Raising a lower bound a few operators at a time: two C–H σ bonds and one empty orbital of ZnH(CH₃)

ZnH(CH₃), bent to 120°. Bond lengths in Å: C–H4, C–H5 1.10. We keep 4 electrons in 5 delocalized RHF/def2-SVP orbitals, named by their main parts, and freeze the other 36. Filled in the mean field: 1 = σ(C–H4) + σ(C–H5), 2 = σ(C–H4) − σ(C–H5). Empty: 3 = p(Zn), 4 = σ*(C–H4) − σ*(C–H5), 5 = σ*(C–H4) + σ*(C–H5).

Let a_p and b_p remove an up and a down electron from orbital p, and E_pq = a_p†a_q + b_p†b_q. Then H = Σ h_pq E_pq + ½ Σ (pq|rs) (E_pq E_rs − δ_qr E_ps) is defined by these rounded integrals, with h_pq = h_qp and (pq|rs) = (qp|rs) = (rs|pq). Any others are set to zero. That can drop small repulsion integrals, apart from their mean field, which we add to h. With that and the rounding, this H is only a model of the active space. Energies are in millihartree.
h11 = −2218, h22 = −1928, h33 = −660, h44 = −1215, h55 = −1274, h13 = 34, h14 = 12, h15 = −215, h23 = 101, h24 = −110, h25 = −6, h34 = −32, h35 = −8, h45 = 3
(11|11) = 591, (11|22) = 520, (11|33) = 215, (11|44) = 508, (11|55) = 556, (22|22) = 512, (22|33) = 222, (22|44) = 509, (22|55) = 500, (33|33) = 352, (33|44) = 222, (33|55) = 212, (44|44) = 547, (44|55) = 507, (55|55) = 562
(12|12) = 140, (13|13) = 5, (14|14) = 50, (15|15) = 111, (23|23) = 8, (24|24) = 110, (25|25) = 67, (34|34) = 4, (35|35) = 3, (45|45) = 99
(11|13) = −16, (11|14) = −5, (11|15) = 82, (11|23) = −43, (11|24) = 20, (11|34) = 11, (11|35) = 2, (11|45) = −2, (22|13) = −12, (22|14) = −2, (22|15) = 37, (22|23) = −38, (22|24) = 35, (22|25) = 4, (22|34) = 10, (22|35) = 3, (33|12) = 4, (33|13) = 3, (33|14) = −3, (33|15) = 13, (33|23) = 12, (33|24) = 21, (33|34) = −5, (33|35) = −2, (33|45) = 5, (44|12) = −16, (44|13) = −9, (44|14) = 4, (44|15) = 48, (44|23) = −37, (44|24) = 60, (44|25) = 14, (44|34) = 6, (44|45) = −12, (55|12) = 14, (55|13) = −17, (55|14) = −9, (55|15) = 72, (55|23) = −41, (55|24) = 15, (55|25) = −6, (55|34) = 12, (55|35) = 4, (55|45) = 10
(12|13) = −22, (12|14) = −36, (12|15) = −3, (12|23) = −6, (12|24) = 4, (12|25) = −58, (12|34) = 4, (12|35) = 10, (12|45) = 105, (13|14) = 7, (13|23) = 3, (13|25) = 10, (13|34) = −2, (13|35) = −2, (13|45) = −17, (14|15) = −4, (14|23) = 3, (14|24) = −9, (14|25) = 52, (14|35) = −9, (14|45) = −42, (15|23) = −2, (15|24) = 77, (15|25) = 9, (15|34) = −12, (15|35) = −7, (15|45) = −4, (23|24) = 2, (23|25) = 3, (23|34) = −2, (23|35) = −2, (23|45) = −4, (24|25) = 2, (24|34) = −15, (24|35) = −4, (24|45) = 9, (25|34) = −4, (25|35) = −11, (25|45) = −60, (34|35) = 2, (34|45) = 3, (35|45) = 11

E₀ is the lowest energy of this finite-basis H for 4 electrons with total spin 0. ⟨H⟩ is linear in the moments γ_pq = ⟨E_pq⟩ and Γ(pq|rs) = ⟨E_pq E_rs⟩ − δ_qr γ_ps, the spin-free one- and two-electron reduced density matrices (RDMs). As H is real, we can take the state to be real, with γ_pq = γ_qp and Γ(pq|rs) = Γ(rs|pq) = Γ(qp|sr). Minimizing ⟨H⟩ over all values of the moments that meet a chosen set of necessary conditions is a semidefinite program, and gives a lower bound (the variational 2-RDM method, or bootstrap).

Our operators are the excitations E_pq, the triplet excitations M_pq = √6 b_p†a_q, the singlet pairs S_pq = b_q a_p + b_p a_q, the triplet pairs T_pq = √6 a_q a_p, the hole pairs S† and T†, and c_p = √2 a_p and c†. The square roots only clear fractions. Averaging a state over all directions of its spin leaves γ and Γ unchanged, so we always do so, for trial states too. Then γ and Γ determine the averages of our operators' products. Normal ordering gives
⟨E_pq†E_rs⟩ = δ_pr γ_qs + Γ(qp|rs)
⟨M_pq†M_rs⟩ = 3δ_pr γ_qs − Γ(qp|rs) − 2Γ(qs|rp)
⟨S_pq†S_rs⟩ = Γ(pr|qs) + Γ(ps|qr)
⟨T_pq†T_rs⟩ = Γ(pr|qs) − Γ(ps|qr)
For holes, add 2δ_pq w_rs + 2δ_rs w_pq − δ_ps w_rq − δ_rq w_ps to each Γ(pq|rs), where w = δ − γ.

The N-representability conditions that we impose are:
- Sum rules, two for the number of electrons and one for the total spin: Σ γ_pp = 4, Σ_r Γ(pq|rr) = 3γ_pq and Σ_r Γ(pr|rq) = 0.
- Box bounds: 0 ≤ γ_pp ≤ 2, 0 ≤ Γ(pp|qq) ≤ 4, and any other γ is within ±1 and Γ within ±2.
- ⟨A†A⟩ ≥ 0 for each single operator A above.
- The square O†O has ⟨O†O⟩ ≥ 0 for every real combination O of the operators in a chosen basis, so that their moment matrix ⟨A†B⟩ is positive semidefinite. It has a block for each type of operator, and the constant 1 counts as type E. Complete blocks give the P (S, T), Q (S†, T†) and G (E, M) conditions.

This H is small enough to diagonalize, so we do that first. To make a trial state, we take the main kets of the exact lowest state, and optimize and round their amplitudes. This trial state, which we don't normalize, gives an upper bound. In its kets, pq creates the singlet pair a_p†b_q† + a_q†b_p†, and pp creates a_p†b_p†.
ψ = 200|11 22⟩ − 14|11 44⟩ − 12|22 55⟩ − 8|11 55⟩ + 7|12 45⟩ − 5|22 44⟩ − 2|15 24⟩ + 2|44 55⟩ − |13 25⟩
Its energy is U ≈ −5418.166, and its correlation energy, counted from its first ket, is 29. The orbitals hold 1.98, 1.98, 0.00, 0.02 and 0.02 electrons. By the gap we mean U minus the lower bound, and by a gain or loss a rise or fall of the lower bound. We also solve with complete blocks beforehand, and use that bound and E₀ to judge our progress and decide when to stop.

We start from an empty basis, and add 36 operators by a quick search that, after each solve, takes the candidate with the highest estimated gain per operator. That gives this basis:
Complete blocks: S
Block E: E13, E21, E23, E24, E31, E43, E45, E51
Block M: M12, M15, M21, M24, M25, M44, M55
Block T: T13, T25, T35, T45
Block T†: T15†, T24†
The bound is then −5492.1.

At each step we look for single operators or small groups that would rule out the current minimizer, and shortlist them, mainly by cheap estimates that use ψ. We try each candidate by solving again, and keep the one that raises the bound most per operator. Those that we show or work through are picked afterwards: the winner, and a sample that favours large gains and violations. Choices are made before rounding, and ties or very near ties are broken arbitrarily. Gains, losses and computed bounds follow from the rounded gaps, so a very small gain or loss shows as zero. Moments, matrix entries, weights and other diagnostics are each rounded from unrounded values, so they can disagree in the last digits, or show as zero when small. Numbers are computed in floating point unless they are called proved. Proved bounds are rounded outwards, and the windows between them come from the printed numbers, as do percentages. By the minimizer we mean the optimal moments, taken near their analytic centre if they aren't unique.

The dual solution is a certificate: it writes ⟨H⟩ as the bound plus nonnegative terms, such as weighted squares. A term's slack is its value in ψ, so the slacks add up to the gap and show where the bound, or ψ, falls short. In a tight certificate, an operator's square can therefore have a large weight only if the operator nearly annihilates ψ. A certificate's split into squares isn't unique, so squares that we quote in different places can come from different splits. If a square averages to −v at the minimizer, forcing it up to zero should raise the bound by about kv²/2, where k is its stiffness. A new operator often gains more than that, since it allows other squares too. One extra solve gives the stiffness of every square: 1/k = gᵀ(∇²Φ)⁻¹g, where g is the gradient of that average with respect to the independent moments, and Φ = −μ Σ log det is the interior-point solver's barrier, summed over the blocks and scalar inequalities, at the central path's point with μ = gap/200.

Step 1. The gap is 73.9. We try 51 candidates, and show 8.
Terms with most slack, taking at most one from each block: the square of S24 − 0.93 S55 − 0.64 S15 + 0.42 S25 + … with weight 79 has 16; the square of E24 − 0.62 E23 + 0.35 E51 + 0.11 E43 + … with weight 63 has 13; 2.0(2 + Γ(12|34)) has 4.0.
The off-diagonal moments that lower the minimizer's energy most, relative to ψ, are Γ(13|55) = 2.00 (0.00 in ψ; coefficient −34 in ⟨H⟩, counting every term with this moment), Γ(15|24) = −0.34 (−0.11 in ψ; coefficient 154 in ⟨H⟩) and Γ(12|25) = 0.25 (0.00 in ψ; coefficient −116 in ⟨H⟩).
add | lowest eigenvector of the enlarged matrix | eigenvalue −v | eigenvector's square in ψ | k | kv²/2 | gain
E12 | 0.7 E12 + 0.7 E43 + 0.05 E51 − 0.05 E23 + … | −2.0 | 0.02 | 6.7 | 13 | 14.3
E14, E34 | 0.6 E14 − 0.6 E34 − 0.4 E21 − 0.4 E23 + … | −3.2 | 0.01 | 4.1 | 21 | 21.6
E14, E34, E35 | 0.6 E34 − 0.5 E14 + 0.4 E21 − 0.3 E35 + … | −3.7 | 0.01 | 4.3 | 29 | 26.8
M11 | 0.7 M11 − 0.5 M12 − 0.4 M21 + 0.2 M24 + … | −1.4 | 0.01 | 0.81 | 0.8 | 20.3
M14 | 0.7 M14 + 0.7 M15 + 0.2 M21 + … | −1.9 | 0.02 | 4.4 | 7.9 | 13.6
M34, M35 | 0.6 M35 − 0.6 M34 + 0.4 M15 − 0.4 M21 + … | −3.0 | 0.05 | 4.7 | 21 | 15.4
T24 | 0.7 T24 + 0.7 T13 + … | −3.9 | 0.01 | 1.7 | 13 | 4.4
T13† | 0.7 T13† + 0.6 T24† + 0.4 T15† | −4.5 | 0.02 | 1.5 | 15 | 5.7
We keep M11, which flips the spin in σ(C–H4) + σ(C–H5). The new certificate has M11 in the square of M11 − 0.58 M15 + 0.27 M24 − 0.19 M44 + …, with weight 73, and its cross terms with M11 supply −254 of the coefficient −430 of γ15 in ⟨H⟩.

Step 2. The gap is 53.6. We try 50 candidates, and show 8.
Terms with most slack: the square of E24 − 0.67 E23 + 0.32 E51 + 0.14 E43 + … with weight 65 has 11; the square of S24 − 0.99 S55 − 0.41 S44 − 0.24 S34 + … with weight 98 has 10; 2.0(2 + Γ(12|34)) has 4.0.
(a) The minimizer has Γ(14|32) = 2.00 (0.00 in ψ; coefficient 6 in ⟨H⟩), γ33 = 0.04, γ44 = 0.04, Γ(14|41) = −0.01 and Γ(23|32) = 0.02. For O = E14 − E23,
⟨O†O⟩ = [γ44 + Γ(14|41)] + [γ33 + Γ(23|32)] − 2Γ(14|32) = 0.03 + 0.06 − 4.00 = −3.91, against less than 0.01 in ψ.
Adding E14 would give the enlarged matrix the lowest eigenvalue −2.0, whose eigenvector's square has stiffness 8.7, which suggests a gain of 17. It gains 9.6.
(b) The minimizer has Γ(12|34) = −2 (0.00 in ψ; coefficient 8 in ⟨H⟩), γ11 = 1.95, Γ(12|21) = −1.94 and Γ(34|43) = −0.02. For O = E21 + E34,
⟨O†O⟩ = [γ11 + Γ(12|21)] + [γ44 + Γ(34|43)] + 2Γ(12|34) = 0.01 + 0.02 − 4.00 = −3.97, against 0.04 in ψ.
Adding E34 would give eigenvalue −2.0 and stiffness 8.7, so we expect 17. It gains 6.0.
Gains from other candidates: M13 → 12.0; M14 → 10.3; M23 → 11.2; T15 → 6.3; T13† → 5.9; T14† → 3.9.
We keep M13, which moves an electron from p(Zn) to σ(C–H4) + σ(C–H5) and flips its spin. Since M13 takes an electron from the nearly empty p(Zn), it nearly annihilates ψ, and its square averages to about 0 there. The new certificate has M13 in the square of M13 + 0.08 M44 + 0.07 M55 + 0.07 M12 + …, with weight 98, and its cross terms with M13 supply −15 of the coefficient −18 of Γ(13|44) in ⟨H⟩.

Step 3. The gap is 41.6. We try 50 candidates, and show 9.
Slack in each block or other part of the certificate, leaving out any that rounds to zero: box bounds 8.0, single operators 0.3, E 10.5, M 5.8, S 16.2, T 0.8.
(a) The minimizer has Γ(14|32) = 1.99 (0.00 in ψ; coefficient 6 in ⟨H⟩), γ33 = 0.02, γ44 = 0.04, Γ(14|41) = −0.02 and Γ(23|32) = 0.01. For O = E14 − E23,
⟨O†O⟩ = [γ44 + Γ(14|41)] + [γ33 + Γ(23|32)] − 2Γ(14|32) = 0.02 + 0.03 − 3.98 = −3.93, against less than 0.01 in ψ.
Adding E14 would give eigenvalue −2.0 and stiffness 11, so we expect 22. It gains 10.6.
(b) The minimizer has Γ(12|34) = −2 (0.00 in ψ; coefficient 8 in ⟨H⟩), γ22 = 1.95, Γ(12|21) = −1.94 and Γ(34|43) = −0.01. For O = E12 + E43,
⟨O†O⟩ = [γ22 + Γ(12|21)] + [γ33 + Γ(34|43)] + 2Γ(12|34) = 0.01 + 0.01 − 4.00 = −3.98, against 0.02 in ψ.
Adding E12 would give eigenvalue −2.0 and stiffness 11, so we expect 22. It gains 8.6.
Gains from other candidates: E33 → 4.2; E44 → 1.9; M14 → 10.0; T12 → 3.4; T24 → 4.2; T34 → 4.0; T13† → 4.0.
We keep E14. Since E14 puts an electron into the nearly full σ(C–H4) + σ(C–H5), it nearly annihilates ψ, and its square averages to only 0.0027 there. The new certificate has E14 in the square of E21 − 0.52 E14 − 0.45 E24 − 0.3 E43 + …, with weight 59, and its cross terms with E14 supply −62 of the coefficient −72 of Γ(12|14) in ⟨H⟩.

Step 4. The gap is 31.0. We try 50 candidates, and show 12.
Terms with most slack: the square of E24 − 0.51 E23 + 0.18 E21 + 0.18 E51 + … with weight 131 has 6; the square of S55 + 0.77 S44 + 0.23 S35 + 0.2 S34 + … with weight 136 has 5; 2.0(2 − Γ(34|53)) has 4.0.
(a) The minimizer has Γ(14|51) = −1.91 (0.00 in ψ; coefficient −8 in ⟨H⟩), γ11 = 1.97, γ44 = 0.03, Γ(14|24) = 0.02, Γ(14|41) = −0.01, Γ(15|24) = −0.25, Γ(15|51) = 0.00 and Γ(24|42) = 0.00. For O = E24 + 0.7 E51 + 0.6 E41,
⟨O†O⟩ = [γ44 + Γ(24|42)] + 0.49[γ11 + Γ(15|51)] + 0.36[γ11 + Γ(14|41)] + 1.4Γ(15|24) + 1.2Γ(14|24) + 0.84Γ(14|51) = 0.03 + 0.97 + 0.71 − 0.35 + 0.02 − 1.60 = −0.22, against 1.5 in ψ.
Adding E41 would give eigenvalue −0.16 and stiffness 30, so we expect 0.4. It gains 3.0.
(b) The minimizer has γ45 = 0.00 and γ55 = 0.03. For O = E14 + E15,
⟨O†O⟩ = [γ44 + Γ(14|41)] + [γ55 + Γ(15|51)] + 2[γ45 + Γ(14|51)] = 0.02 + 0.03 − 3.82 = −3.77, against 0.02 in ψ.
Adding E15 would give eigenvalue −1.9 and stiffness 7.8, so we expect 14. It gains 7.4.
(c) The minimizer has Γ(14|51) = −1.91 (0.00 in ψ; coefficient −8 in ⟨H⟩) and Γ(11|45) = 1.91 (0.00 in ψ; coefficient −4 in ⟨H⟩). For A = T14† and B = T15†,
⟨A†A⟩ = 6 − 3γ11 − 3γ44 + Γ(11|44) − Γ(14|41) = 0.03
⟨A†B⟩ = −3γ45 + Γ(11|45) − Γ(14|51) = 3.83, ⟨B†B⟩ = 6 − 3γ11 − 3γ55 + Γ(11|55) − Γ(15|51) = 0.01
So O = A − B has ⟨O†O⟩ = −7.6, against 0.04 in ψ.
Adding T14† would give eigenvalue −3.8 and stiffness 1.9, so we expect 14. It gains 3.8.
Gains from other candidates: E12 → 2.9; E25 → 1.8; E33 → 4.1; E53 → 4.5; M14 → 4.4; M43 and M53 → 5.9; M45 → 4.0; T24 → 0.7; T34 → 4.0.
We keep E15.

Step 5. The gap is 23.57. We try 52 candidates, and show 13.
Slack by part: single operators 0.1, E 7.7, M 5.2, S 10.0, T 0.5, T† 0.1.
(a) The minimizer has Γ(34|53) = 0.07 (0.00 in ψ; coefficient 4 in ⟨H⟩), Γ(33|45) = −0.07 (0.00 in ψ; coefficient 10 in ⟨H⟩), Γ(33|44) = 0.00, Γ(33|55) = 0.01, Γ(34|43) = 0.00 and Γ(35|53) = 0.00. For O = T34 + T35,
⟨O†O⟩ = [Γ(33|44) − Γ(34|43)] + [Γ(33|55) − Γ(35|53)] + 2[Γ(33|45) − Γ(34|53)] = 0.00 + 0.01 − 0.28 = −0.27, against less than 0.001 in ψ.
Adding T34 would give eigenvalue −0.14 and stiffness 100, so we expect 1.0. It gains 0.72.
(b) The minimizer has Γ(15|24) = −0.24 (−0.11 in ψ; coefficient 154 in ⟨H⟩). For A = E15, B = E24, C = E42 and D = E51,
⟨A†A⟩ = γ55 + Γ(15|51) = 0.029
⟨A†B⟩ = Γ(15|42) = 0.017, ⟨B†B⟩ = γ44 + Γ(24|42) = 0.032
⟨A†C⟩ = Γ(15|24) = −0.24, ⟨B†C⟩ = Γ(24|24) = −0.21, ⟨C†C⟩ = γ22 + Γ(24|42) = 1.96
⟨A†D⟩ = Γ(15|15) = −0.17, ⟨B†D⟩ = Γ(15|24) = −0.24, ⟨C†D⟩ = Γ(15|42) = 0.02, ⟨D†D⟩ = γ11 + Γ(15|51) = 1.97
So O = A + B + 0.2C + 0.2D has ⟨O†O⟩ = −0.090, against 0.026 in ψ.
Adding E42 would give eigenvalue −0.050 and stiffness 3300, so we expect 4.1. It gains 5.22.
Gains from other candidates: E12 → 2.91; E33 → 0.69; E34 → 1.03; E54 → 0.19; M23 → 1.85; M33 → 1.26; M41 → 0.61; M43 → 1.11; M54 → 0.35; T12† and T13† → 0.72; T25† → 0.61.
We keep E42. To see why E24 and E42 go together, note that E24|11 44⟩ = E42|11 22⟩. These kets have amplitudes −14 and 200 in ψ, so they cancel in E24 + 0.07 E42. Its square averages to 0.0060 in ψ, against 0.016 for E24 alone. The new certificate has E42 in the square of E24 + 0.51 E15 + 0.27 E45 + 0.11 E42 + …, with weight 133, and its cross terms with E42 supply 29 of the coefficient 110 of Γ(24|24) in ⟨H⟩.

Step 6. The gap is 18.35. We try 51 candidates, and show 11.
Terms with most slack: the square of S45 + 0.77 S55 + 0.59 S35 − 0.46 S25 + … with weight 88 has 4.6; the square of M12 − 0.43 M21 + 0.33 M25 − 0.22 M44 + … with weight 54 has 3.1.
(a) The minimizer has Γ(12|32) = 0.12 (0.00 in ψ; coefficient −12 in ⟨H⟩), γ22 = 1.96, γ33 = 0.02, Γ(12|21) = −1.95 and Γ(23|32) = 0.00. For O = E12 − E23,
⟨O†O⟩ = [γ22 + Γ(12|21)] + [γ33 + Γ(23|32)] − 2Γ(12|32) = 0.01 + 0.02 − 0.24 = −0.21, against 0.021 in ψ.
Adding E12 would give eigenvalue −0.15 and stiffness 190, so we expect 2.1. It gains 2.50.
(b) The minimizer has Γ(13|25) = −0.32 (−0.02 in ψ; coefficient 20 in ⟨H⟩) and Γ(24|52) = −0.05 (0.00 in ψ; coefficient 4 in ⟨H⟩). For A = E25, B = E24 and C = E31,
⟨A†A⟩ = γ55 + Γ(25|52) = 0.02
⟨A†B⟩ = γ45 + Γ(24|52) = −0.053, ⟨B†B⟩ = γ44 + Γ(24|42) = 0.02
⟨A†C⟩ = Γ(13|25) = −0.32, ⟨B†C⟩ = Γ(13|24) = 0.04, ⟨C†C⟩ = γ11 + Γ(13|31) = 1.96
So O = A + 0.6B + 0.2C has ⟨O†O⟩ = −0.076, against 0.082 in ψ.
Adding E25 would give eigenvalue −0.080 and stiffness 350, so we expect 1.1. It gains 1.81.
Gains from other candidates: E32 → 0.85; M23 → 1.66; M32 → 1.05; S12† and S25† → 1.17; T12 → 1.33; T24 → 0.44; T24 and T34 → 0.93; T12† and T13† → 0.28; T12†, T13† and T35† → 0.35.
We keep E12, which moves an electron from σ(C–H4) − σ(C–H5) to σ(C–H4) + σ(C–H5). The new certificate has E12 in the square of E45 + 0.99 E21 + 0.62 E24 + 0.49 E12 − 0.14 E23 + …, with weight 78, and its cross terms with E12 supply −11 of the coefficient −12 of Γ(12|32) in ⟨H⟩.

Step 7. The gap is 15.85. We try 51 candidates, and show 6.
Slack by part: single operators 0.3, E 2.6, M 4.4, S 7.6, T 0.5, T† 0.5.
Off the diagonal, the energy is lowered most by Γ(14|25) = −0.11 (−0.05 in ψ; coefficient 104 in ⟨H⟩), Γ(15|15) = −0.18 (−0.12 in ψ; coefficient 111 in ⟨H⟩) and Γ(11|23) = 0.06 (0.00 in ψ; coefficient −86 in ⟨H⟩).
add | eigenvector | −v | in ψ | k | kv²/2 | gain
E25 | 0.8 E25 − 0.3 E45 + 0.3 E24 − 0.2 E21 + … | −0.056 | 0.028 | 410 | 0.64 | 2.41
E52 | E13 + 0.2 E14 + 0.1 E52 − 0.09 E21 + … | −0.039 | 0.036 | 890 | 0.68 | 2.26
M23, M42, M51 | 0.6 M15 + 0.6 M23 + 0.5 M24 − 0.2 M11 + … | −0.081 | 0.031 | 620 | 2.0 | 3.31
M34 | 0.6 M34 + 0.5 M15 − 0.5 M11 + 0.4 M55 + … | −0.028 | 0.029 | 210 | 0.08 | 1.21
M54 | 0.7 M54 − 0.7 M13 + 0.1 M12 + 0.06 M25 + … | −0.072 | 0.016 | 210 | 0.54 | 1.32
T14 | 0.7 T35 − 0.7 T14 − 0.1 T25 − 0.03 T45 + … | −0.14 | 0.015 | 51 | 0.50 | 0.90
We keep E25.

Step 8. The gap is 13.44. We try 49 candidates, and show 11.
(a) The minimizer has Γ(15|22) = 0.12 (0.00 in ψ; coefficient 74 in ⟨H⟩). For A = M21, B = M25, C = M33 and D = M24,
⟨A†A⟩ = 3γ11 − 2Γ(11|22) − Γ(12|21) = 0.0276
⟨A†B⟩ = 3γ15 − Γ(12|25) − 2Γ(15|22) = −0.04439, ⟨B†B⟩ = 3γ55 − 2Γ(22|55) − Γ(25|52) = 0.0747
⟨A†C⟩ = −Γ(12|33) − 2Γ(13|32) = 0.0002, ⟨B†C⟩ = −2Γ(23|35) − Γ(25|33) = 0.0064, ⟨C†C⟩ = 3γ33 − 3Γ(33|33) = 0.0090
⟨A†D⟩ = 3γ14 − Γ(12|24) − 2Γ(14|22) = 0.0093, ⟨B†D⟩ = 3γ45 − 2Γ(22|45) − Γ(24|52) = −0.0028, ⟨C†D⟩ = −2Γ(23|34) − Γ(24|33) = 0.001, ⟨D†D⟩ = 3γ44 − 2Γ(22|44) − Γ(24|42) = 0.06
So O = A + 0.6B − 0.4C − 0.1D has ⟨O†O⟩ = −0.0014, against 0.047 in ψ.
Adding M33 would give eigenvalue −0.0021 and stiffness 3400, so we expect 0.01. It gains 0.10.
(b) The minimizer has Γ(13|45) = 0.030 (0.000 in ψ; coefficient −34 in ⟨H⟩), γ33 = 0.003, γ44 = 0.021, Γ(13|31) = −0.002 and Γ(45|54) = −0.013. For O = E13 − 0.9 E54,
⟨O†O⟩ = [γ33 + Γ(13|31)] + 0.81[γ44 + Γ(45|54)] − 1.8Γ(13|45) = 0.001 + 0.006 − 0.054 = −0.047, against 0.019 in ψ.
Adding E54 would give eigenvalue −0.036 and stiffness 47, so we expect 0.03. It gains 2.05.
Gains from other candidates: E33 → 0.15; E34 → 0.08; E41 → 1.16; E52 → 1.18; M22 → 0.10; M23, M42 and M51 → 2.90; T12 → 0.47; T14 → 0.84; T14†, T25† and T45† → 0.64.
We keep E54.

Step 9. The gap is 11.39. We try 48 candidates, and show 12.
(a) The minimizer has Γ(44|55) = 0.039 (0.007 in ψ). For A = M54 and B = M45,
⟨A†A⟩ = 3γ44 − 2Γ(44|55) − Γ(45|54) = 0
⟨A†B⟩ = −3Γ(45|45) = −0.040, ⟨B†B⟩ = 3γ55 − 2Γ(44|55) − Γ(45|54) = 0.01
So O = A + 0.9B has ⟨O†O⟩ = −0.064, against 0.013 in ψ.
Adding M45 and M54 would give eigenvalue −0.043 and stiffness 2700, so we expect 2.5. They gain 3.59, and separately they gain 0.08 and 0.63.
(b) The minimizer has Γ(13|25) = −0.129 (−0.02 in ψ; coefficient 20 in ⟨H⟩), γ22 = 1.97, γ33 = 0.002, Γ(13|31) = −0.002 and Γ(25|52) = −0.01. For O = E13 + 0.07 E52,
⟨O†O⟩ = [γ33 + Γ(13|31)] + 0.0049[γ22 + Γ(25|52)] + 0.14Γ(13|25) = 0.0000 + 0.0096 − 0.0181 = −0.0085, against 0.0071 in ψ.
Adding E52 would give eigenvalue −0.018 and stiffness 5000, so we expect 0.81. It gains 1.38.
(c) The minimizer has Γ(14|25) = −0.14 (−0.05 in ψ; coefficient 104 in ⟨H⟩) and Γ(12|45) = −0.009 (−0.020 in ψ; coefficient 210 in ⟨H⟩). For A = M15, B = M24, C = M42 and D = M51,
⟨A†A⟩ = 3γ55 − 2Γ(11|55) − Γ(15|51) = 0.061
⟨A†B⟩ = −2Γ(12|45) − Γ(15|42) = 0.006, ⟨B†B⟩ = 3γ44 − 2Γ(22|44) − Γ(24|42) = 0.065
⟨A†C⟩ = −2Γ(14|25) − Γ(15|24) = 0.39, ⟨B†C⟩ = −3Γ(24|24) = 0.46, ⟨C†C⟩ = 3γ22 − 2Γ(22|44) − Γ(24|42) = 5.91
⟨A†D⟩ = −3Γ(15|15) = 0.46, ⟨B†D⟩ = −2Γ(14|25) − Γ(15|24) = 0.39, ⟨C†D⟩ = −2Γ(12|45) − Γ(15|42) = 0.01, ⟨D†D⟩ = 3γ11 − 2Γ(11|55) − Γ(15|51) = 5.92
So O = A + B − 0.1C − 0.1D has ⟨O†O⟩ = −0.084, against 0.0004 in ψ.
Adding M42 and M51 would give eigenvalue −0.055 and stiffness 970, so we expect 1.5. They gain 1.97, and separately they gain 0.08 and 0.13.
Gains from other candidates: E33 → 0.05; E53 → 0.32; M34 → 0.29; M42 → 0.08; M54 → 0.63; T12 → 0.14; T24 → 0.07; T34 → 0.01; T25† → 0.17.
We keep M45 and M54. The new certificate has M54 in the square of M54 + 0.94 M45 + 0.44 M12 − 0.19 M21 + …, with weight 71, and its cross terms with M54 supply 54 of the coefficient 104 of Γ(14|52) in ⟨H⟩.

Step 10. The gap is 7.80. We try 45 candidates, and show 10.
Slack by part: E 2.1, M 2.4, S 2.8, T 0.2, T† 0.3.
Terms with most slack: the square of M54 + 0.94 M45 + 0.44 M12 − 0.19 M21 + … with weight 71 has 1.7; the square of E25 − 0.86 E12 − 0.71 E54 − 0.69 E21 + … with weight 86 has 1.4; the square of S55 + 0.42 S34 − 0.37 S24 + 0.29 S35 + … with weight 97 has 1.0.
(a) The minimizer has Γ(15|15) = −0.18 (−0.12 in ψ; coefficient 111 in ⟨H⟩) and Γ(13|25) = −0.11 (−0.02 in ψ; coefficient 20 in ⟨H⟩). For A = M15, B = M23, C = M51 and D = M42,
⟨A†A⟩ = 3γ55 − 2Γ(11|55) − Γ(15|51) = 0.052
⟨A†B⟩ = −2Γ(12|35) − Γ(15|32) = −0.003, ⟨B†B⟩ = 3γ33 − 2Γ(22|33) − Γ(23|32) = 0.004
⟨A†C⟩ = −3Γ(15|15) = 0.55, ⟨B†C⟩ = −2Γ(13|25) − Γ(15|23) = 0.17, ⟨C†C⟩ = 3γ11 − 2Γ(11|55) − Γ(15|51) = 5.93
⟨A†D⟩ = −2Γ(14|25) − Γ(15|24) = 0.31, ⟨B†D⟩ = −3Γ(23|24) = 0.06, ⟨C†D⟩ = −2Γ(12|45) − Γ(15|42) = 0.01, ⟨D†D⟩ = 3γ22 − 2Γ(22|44) − Γ(24|42) = 5.91
So O = A + 0.7B − 0.1C − 0.06D has ⟨O†O⟩ = −0.046, against 0.012 in ψ.
Adding M23, M42 and M51 would give eigenvalue −0.067 and stiffness 620, so we expect 1.4. They gain 1.67, and separately they gain 0.01, 0.09 and 0.31.
(b) The minimizer has Γ(15|15) = −0.18 (−0.12 in ψ; coefficient 111 in ⟨H⟩) and Γ(11|15) = −0.006 (0.000 in ψ; coefficient 164 in ⟨H⟩). For A = S11†, B = S15† and C = S55†,
⟨A†A⟩ = 4 − 4γ11 + 2Γ(11|11) = 0.027
⟨A†B⟩ = −2γ15 + 2Γ(11|15) = −0.015, ⟨B†B⟩ = 2 − γ11 − γ55 + Γ(11|55) + Γ(15|51) = 0.003
⟨A†C⟩ = 2Γ(15|15) = −0.37, ⟨B†C⟩ = −2γ15 + 2Γ(15|55) = −0.01, ⟨C†C⟩ = 4 − 4γ55 + 2Γ(55|55) = 3.95
So O = A + 0.7B + 0.1C has ⟨O†O⟩ = −0.028, against 0.012 in ψ.
Adding S11†, S15† and S55† would give eigenvalue −0.018 and stiffness 1700, so we expect 0.28. They gain 0.32.
Gains from other candidates: E32 → 0.24; E44 → 0.27; E52 → 1.15; M23 and M51 → 0.73; M34 → 0.21; M35 → 0.18; M42 and M51 → 1.30; T14 and T24 → 0.34.
We keep E52.

Step 11. The gap is 6.65. We try 45 candidates, and show 7.
(a) The minimizer has γ15 = 0.022 (0.000 in ψ; coefficient −430 in ⟨H⟩) and Γ(15|15) = −0.18 (−0.12 in ψ; coefficient 111 in ⟨H⟩). For A = S11†, B = S15† and C = S55†,
⟨A†A⟩ = 4 − 4γ11 + 2Γ(11|11) = 0.026
⟨A†B⟩ = −2γ15 + 2Γ(11|15) = −0.017, ⟨B†B⟩ = 2 − γ11 − γ55 + Γ(11|55) + Γ(15|51) = 0.003
⟨A†C⟩ = 2Γ(15|15) = −0.36, ⟨B†C⟩ = −2γ15 + 2Γ(15|55) = −0.05, ⟨C†C⟩ = 4 − 4γ55 + 2Γ(55|55) = 3.95
So O = A + 0.8B + 0.1C has ⟨O†O⟩ = −0.040, against 0.013 in ψ.
Adding S11†, S15† and S55† would give eigenvalue −0.024 and stiffness 2300, so we expect 0.66. They gain 0.62.
(b) The minimizer has γ15 = 0.022 (0.000 in ψ; coefficient −430 in ⟨H⟩) and Γ(14|25) = −0.12 (−0.05 in ψ; coefficient 104 in ⟨H⟩). For A = E25, B = E21, C = E45 and D = E41,
⟨A†A⟩ = γ55 + Γ(25|52) = 0.0129
⟨A†B⟩ = γ15 + Γ(12|25) = 0.0051, ⟨B†B⟩ = γ11 + Γ(12|21) = 0.0170
⟨A†C⟩ = Γ(25|54) = 0.0010, ⟨B†C⟩ = Γ(12|45) = −0.0112, ⟨C†C⟩ = γ55 + Γ(45|54) = 0.0117
⟨A†D⟩ = Γ(14|25) = −0.120, ⟨B†D⟩ = Γ(12|41) = 0.018, ⟨C†D⟩ = γ15 + Γ(14|45) = 0.026, ⟨D†D⟩ = γ11 + Γ(14|41) = 1.97
So O = A − 0.9B − 0.9C + 0.1D has ⟨O†O⟩ = −0.0052, against 0.021 in ψ.
Adding E41 would give eigenvalue −0.0067 and stiffness 28000, so we expect 0.63. It gains 1.23.
Gains from other candidates: E22 → 0.03; M35 → 0.15; M42 and M51 → 1.49; M51 → 0.62; T15 → 0.03.
We keep E41.

In tables, O combines the new operators, and perhaps some already in the basis, so that its square has a negative average at the minimizer.

Steps 12 to 16, showing only what we keep:
step | gap | add | O | ⟨O†O⟩ | in ψ | gain
12 | 5.42 | M42, M51 | M15 + M24 − 0.1 M42 − 0.1 M51 | −0.079 | 0.0004 | 1.24
13 | 4.18 | E44 | E12 − 0.9 E23 + 0.9 E54 + 0.4 E21 − 0.4 E44 | −0.0048 | 0.011 | 0.29
14 | 3.89 | E11, E22, E55 | E11 − E22 − 0.9 E44 + 0.8 E55 | −0.025 | 0.030 | 0.73
15 | 3.16 | E32 | E15 − 0.6 E24 + 0.05 E51 − 0.03 E32 | −0.00082 | 0.0028 | 0.14
16 | 3.02 | S11†, S22†, S44†, S55† | S11† + 0.9 S22† + 0.1 S44† + 0.1 S55† | −0.053 | 0.0006 | 0.53

With 23 operators added, the bound is −5420.658 and the gap is 2.492. We stop here to keep the program small.

To judge what completing one block would gain, we can add up kv²/2 over the negative eigenvectors that it would have at the last minimizer:
block | lowest eigenvalue | Σ kv²/2 | gain
E | −0.0023 | 0.082 | 0.174
M | −0.014 | 0.46 | 0.758
S† | −0.0084 | 0.33 | 0.470
T | −0.0054 | 0.073 | 0.391
T† | −0.0015 | 0.075 | 0.118
Completing every block, which gives all of P, Q and G, would leave a gap of 1.416. Adding the T1 and T2 conditions as well, ⟨O†O + OO†⟩ ≥ 0 for every cubic O, would leave 0.523.

To see which of the first 15 choices still matter, we take each out of the final basis in turn:
operators | gain when added | loss if removed now
M11 | 20.3 | 0.030
M13 | 12.0 | 0.093
E14 | 10.6 | 4.63
E15 | 7.4 | 6.11
E42 | 5.22 | 8.65
E12 | 2.50 | 3.93
E25 | 2.41 | 3.60
E54 | 2.05 | 1.78
M45, M54 | 3.59 | 1.93
E52 | 1.15 | 1.73
E41 | 1.23 | 1.10
M42, M51 | 1.24 | 1.81
E44 | 0.29 | 0.271
E11, E22, E55 | 0.73 | 0.286
E32 | 0.14 | 0.208

Call an orbital full if it holds over 1.5 electrons in ψ, empty if under 0.5, and otherwise half-full. This is what the bound loses when a whole class of operators is taken out of the basis, leaving aside the constant and any linear operators:
block | takes electrons from | puts them into | operators | loss
E | full | full | 4 | 15.37
E | empty | full | 6 | 100.7
E | full | empty | 6 | 90.2
E | empty | empty | 5 | 8.19
M | full | full | 3 | 0.59
M | empty | full | 4 | 1.88
M | full | empty | 2 | 1.81
M | empty | empty | 4 | 1.95
S | full, full | – | 3 | 4.67
S | empty, full | – | 6 | 129.5
S | empty, empty | – | 6 | 239.1
S† | – | full, full | 2 | 0.53
S† | – | empty, empty | 2 | 0.53
T | empty, full | – | 2 | 0.074
T | empty, empty | – | 2 | 0.073
T† | – | empty, full | 2 | 0.153

A cheaper search takes the candidate with the highest score per operator at each step, without trying the others. Let −v be the lowest eigenvalue that the candidate's block would have at the minimizer, and s the average in ψ of that eigenvector's square. To offset the factors √6, we divide the violations in blocks M, T and T† by 3 before comparing them. From the same start, each score picks up to 14 operators, and stops sooner if it finds no candidate that fits. These are its picks, and the gap after each:
By the violation v: E55 → 68.6; E12 → 54.0; E53 → 48.6; E25 → 38.1; M11 → 29.75; E14 → 24.44; M13 → 21.47; E15 and E42 → 12.82; E52 → 11.40; E54 → 9.49; E41 → 8.12; M42 and M51 → 6.14.
By the relative violation v/(v + s): T34 → 68.8; T24 → 63.2; T15 → 55.3; T23 → 46.2; M22 → 30.5; M23 → 26.81; M14 → 22.01; T14 → 21.07; E42 → 17.75; E15 → 14.13; M13 → 13.51; M52 → 12.89; M41 → 12.20; M51 → 10.90.
By their product v²/(v + s): E53 → 64.4; E12 → 49.6; E15 → 45.9; E14 → 29.48; M11 → 24.45; M13 → 20.55; E42 → 15.69; E54 → 13.86; E25 → 11.07; E52 → 9.94; M42 and M51 → 7.68; M45 and M54 → 5.08.
The search above left 4.18 after 14 operators.

The sum-of-squares certificate for the conditions that we chose, rounded to rational numbers and verified in exact arithmetic, proves E₀ ≥ −5420.659. These are some of its main squares:
weight | operator | slack
294 | E15 + 0.54 E24 + 0.09 E51 + 0.09 E42 + … | 0.14
238 | S45 − 0.09 S44 + 0.09 S12 + 0.06 S55 + … | 0.04
188 | E12 + 0.82 E54 + 0.2 E21 + 0.12 E45 + … | 0.56
177 | E24 − 0.25 E43 + 0.14 E44 − 0.09 E11 + … | 0.16
95 | S55 + 0.74 S44 + 0.09 S22 + 0.09 S11 + … | 0.03
28 | M24 + 0.93 M15 − 0.2 M11 − 0.11 M42 + … | 0.05
Note that E15|22 55⟩ = E51|11 22⟩. These kets have amplitudes −12 and 200 in ψ, so they cancel in E15 + 0.06 E51. Its square averages to 0.0061 in ψ, against 0.013 for E15 alone.

With the trial state, we have proved −5420.659 ≤ E₀ ≤ −5418.166, a window of 2.493, or 8.6% of ψ's correlation energy. Our earlier diagonalization gave E₀ ≈ −5418.688, so the lower bound is off by 1.971 and the upper by 0.522.